Consistent marginals for the spin-(½, 1) XXZ bond-alternating chain

Each cell n ∈ ℤ has spins aₙ and bₙ of lengths ½ and 1 (ħ = 1), and

H = Σₙ [aˣₙbˣₙ + aʸₙbʸₙ + 2 aᶻₙbᶻₙ − 0.75 (bˣₙaˣₙ₊₁ + bʸₙaʸₙ₊₁) − 1.5 bᶻₙaᶻₙ₊₁].

Bound the ground-state energy per cell, e, by requiring a cluster's density matrix to look translation invariant.

Gaps and percentages come from the printed, rounded numbers, unless stated otherwise.

On the consecutive sites b₁, a₂, b₂, sharing each term equally among its copies gives

K = aˣ₂bˣ₂ + aʸ₂bʸ₂ + 2 aᶻ₂bᶻ₂ − (3/4) (bˣ₁aˣ₂ + bʸ₁aʸ₂) − (3/2) bᶻ₁aᶻ₂,

whose translates add up to H. The sectors of K begin at −1.9503 for total Sᶻ = ±½ (5 states), −1.293 for ±3/2 (3) and 0.25 for ±5/2 (1). So e ≥ −1.9503 (bounds are verified and rounded outwards). Averaged over translations, the true state has the same reduced density matrix (marginal) on b₁ and b₂, and minimizing ⟨K⟩ under that condition raises the bound to −1.9322. To see what matters, each row below requires one more operator to have the same mean on all its copies in the cluster. Each was picked for its gain and simplicity, from up to 13 tried at that step. Any last rows that gained almost nothing are left out.

operator | copies' means in the previous optimal density matrix | e ≥ | part of the full gain so far
(bᶻₙ)² | 0.982, 0.916 | −1.9322 | 100%

The multipliers of these conditions add terms that cancel between translates. Rounded, they give the certificate

K′ = aˣ₂bˣ₂ + aʸ₂bʸ₂ + 2 aᶻ₂bᶻ₂ − 0.75 (bˣ₁aˣ₂ + bʸ₁aʸ₂) − 1.5 bᶻ₁aᶻ₂ + 0.4 (bᶻ₁)² − 0.4 (bᶻ₂)².

On |1, ½, −1⟩, |1, −½, 0⟩, |0, ½, 0⟩, |0, −½, 1⟩, |−1, ½, 1⟩ the matrix is [[−1.75, 0.5√2, 0, 0, 0], [0.5√2, 1.15, −0.375√2, 0, 0], [0, −0.375√2, 0, 0.5√2, 0], [0, 0, 0.5√2, −1.4, −0.375√2], [0, 0, 0, −0.375√2, 1.75]]. The sectors of K′ begin at −1.93213 for total Sᶻ = ±½, −1.091 for ±3/2 and 0.25 for ±5/2. So e ≥ −1.9322.

On b₁…b₃, equal shares give −1.9275, and equal marginals on b₁a₂b₂ and b₂a₃b₃ give −1.9086.

operator | copies' means in the previous optimal density matrix | e ≥ | part of the full gain so far | lost if only this row is dropped (from unrounded values)
(bᶻₙ)² | 0.996, 0.944, 0.922 | −1.9112 | 86% | 35%
aˣₙbˣₙ + aʸₙbʸₙ | −0.311, −0.325 | −1.9097 | 94% | 1%
bˣₙaˣₙ₊₁ + bʸₙaʸₙ₊₁ | 0.028, 0.022 | −1.90951 | 95% | 0.6%
(bᶻₙ)²aˣₙ₊₁bˣₙ₊₁ + (bᶻₙ)²aʸₙ₊₁bʸₙ₊₁ | −0.290, −0.292 | −1.9095 | 95% | 0.2%
bˣₙaˣₙ₊₁(bᶻₙ₊₁)² + bʸₙaʸₙ₊₁(bᶻₙ₊₁)² | 0.009, 0.007 | −1.9094 | 96% | 1%
bˣₙbˣₙ₊₁ + bʸₙbʸₙ₊₁ | −0.122, −0.114 | −1.9092 | 97% | 0.8%

Rounded, the multipliers of these conditions give

K″ = 0.65 (aˣ₂bˣ₂ + aʸ₂bʸ₂) + 0.35 (aˣ₃bˣ₃ + aʸ₃bʸ₃) + aᶻ₂bᶻ₂ + aᶻ₃bᶻ₃ − 0.6 (bˣ₁aˣ₂ + bʸ₁aʸ₂) − 0.15 (bˣ₂aˣ₃ + bʸ₂aʸ₃) − 0.75 bᶻ₁aᶻ₂ − 0.75 bᶻ₂aᶻ₃ + 0.3 (bᶻ₁)² − 0.65 (bᶻ₂)² + 0.35 (bᶻ₃)² + 0.05 [(bᶻ₁)²aˣ₂bˣ₂ + (bᶻ₁)²aʸ₂bʸ₂] − 0.05 [(bᶻ₂)²aˣ₃bˣ₃ + (bᶻ₂)²aʸ₃bʸ₃] + 0.3 [bˣ₁aˣ₂(bᶻ₂)² + bʸ₁aʸ₂(bᶻ₂)²] − 0.3 [bˣ₂aˣ₃(bᶻ₃)² + bʸ₂aʸ₃(bᶻ₃)²] − 0.05 (bˣ₁bˣ₂ + bʸ₁bʸ₂) + 0.05 (bˣ₂bˣ₃ + bʸ₂bʸ₃).

The lowest sectors of K″ begin at −1.904 for total Sᶻ = 0, −1.91004 for ±1 and −1.261 for ±2. So e ≥ −1.9101. The last row's −1.9092 uses the multipliers before rounding, and the full −1.9086 uses all the conditions, in separate certificates.

Matrix-product states of bond dimension χ give e ≤ −1.9036 (χ = 2), −1.90676 (χ = 4) and −1.90678 (χ = 8 to 32). The best product state found has −1.75000, so the correlation energy is about 0.15678. The table's three lower bounds impose no condition, equal means for the terms of H, and equal marginals. The gap from the third to −1.90678 is given relative to the correlation energy.

best cluster tried of each length | states | no condition | terms of H | marginals | gap | time
b₁a₂b₂ | 18 | −1.9503 | −1.9503 | −1.9322 | 16% | 0.03 s
a₁…b₂ | 36 | −1.937 | −1.9322 | −1.9322 | 16% | 0.04 s
b₁…b₃ | 108 | −1.9275 | −1.9116 | −1.9086 | 1.2% | 0.09 s
b₁…a₄ | 216 | −1.945 | −1.9107 | −1.90760 | 0.52% | 0.2 s
a₁…a₄ | 432 | −1.943 | −1.9081 | −1.90719 | 0.26% | 0.4 s

Hence −1.90719 ≤ e ≤ −1.90678. The lower bound comes from the marginals on a₁…a₄, by a separate certificate that is not printed. On a₁…a₄, operators outside H close 69% of the gap left at −1.9081.

uncertified mean | optimum on 3 spins | on 7 | trial state
aˣₙbˣₙ + aʸₙbʸₙ | −0.365 | −0.309 | −0.307
aᶻₙbᶻₙ | −0.459 | −0.473 | −0.473
bˣₙaˣₙ₊₁ + bʸₙaʸₙ₊₁ | 0.063 | 0.019 | 0.017
bᶻₙaᶻₙ₊₁ | 0.401 | 0.426 | 0.427
(bᶻₙ)² | 0.919 | 0.946 | 0.947

The optimum has entropy 1.00 bits on b₁a₂b₂ but 1.32 on b₁, a drop that no translation-invariant state can have. On a₁…a₄ the drop is 0.076 bits.

With coefficient g on O = bᶻₙaᶻₙ₊₁, equal marginals within a₁…a₄ and freshly optimized trial states with χ ≤ 16 give:

g | e ≥ | e ≤ | product state | gap | ⟨O⟩ at the optimum | in the trial state
−0.375 | −1.526 | −1.513 | −1.187 | 4.0% | 0.160 | 0.161
−0.75 | −1.6185 | −1.6141 | −1.3750 | 1.8% | 0.319 | 0.335
−1.5 | −1.90719 | −1.90678 | −1.75000 | 0.26% | 0.426 | 0.427
−2.25 | −2.241080 | −2.241013 | −2.125000 | 0.058% | 0.459 | 0.460
−3 | −2.591969 | −2.591952 | −2.500000 | 0.018% | 0.475 | 0.475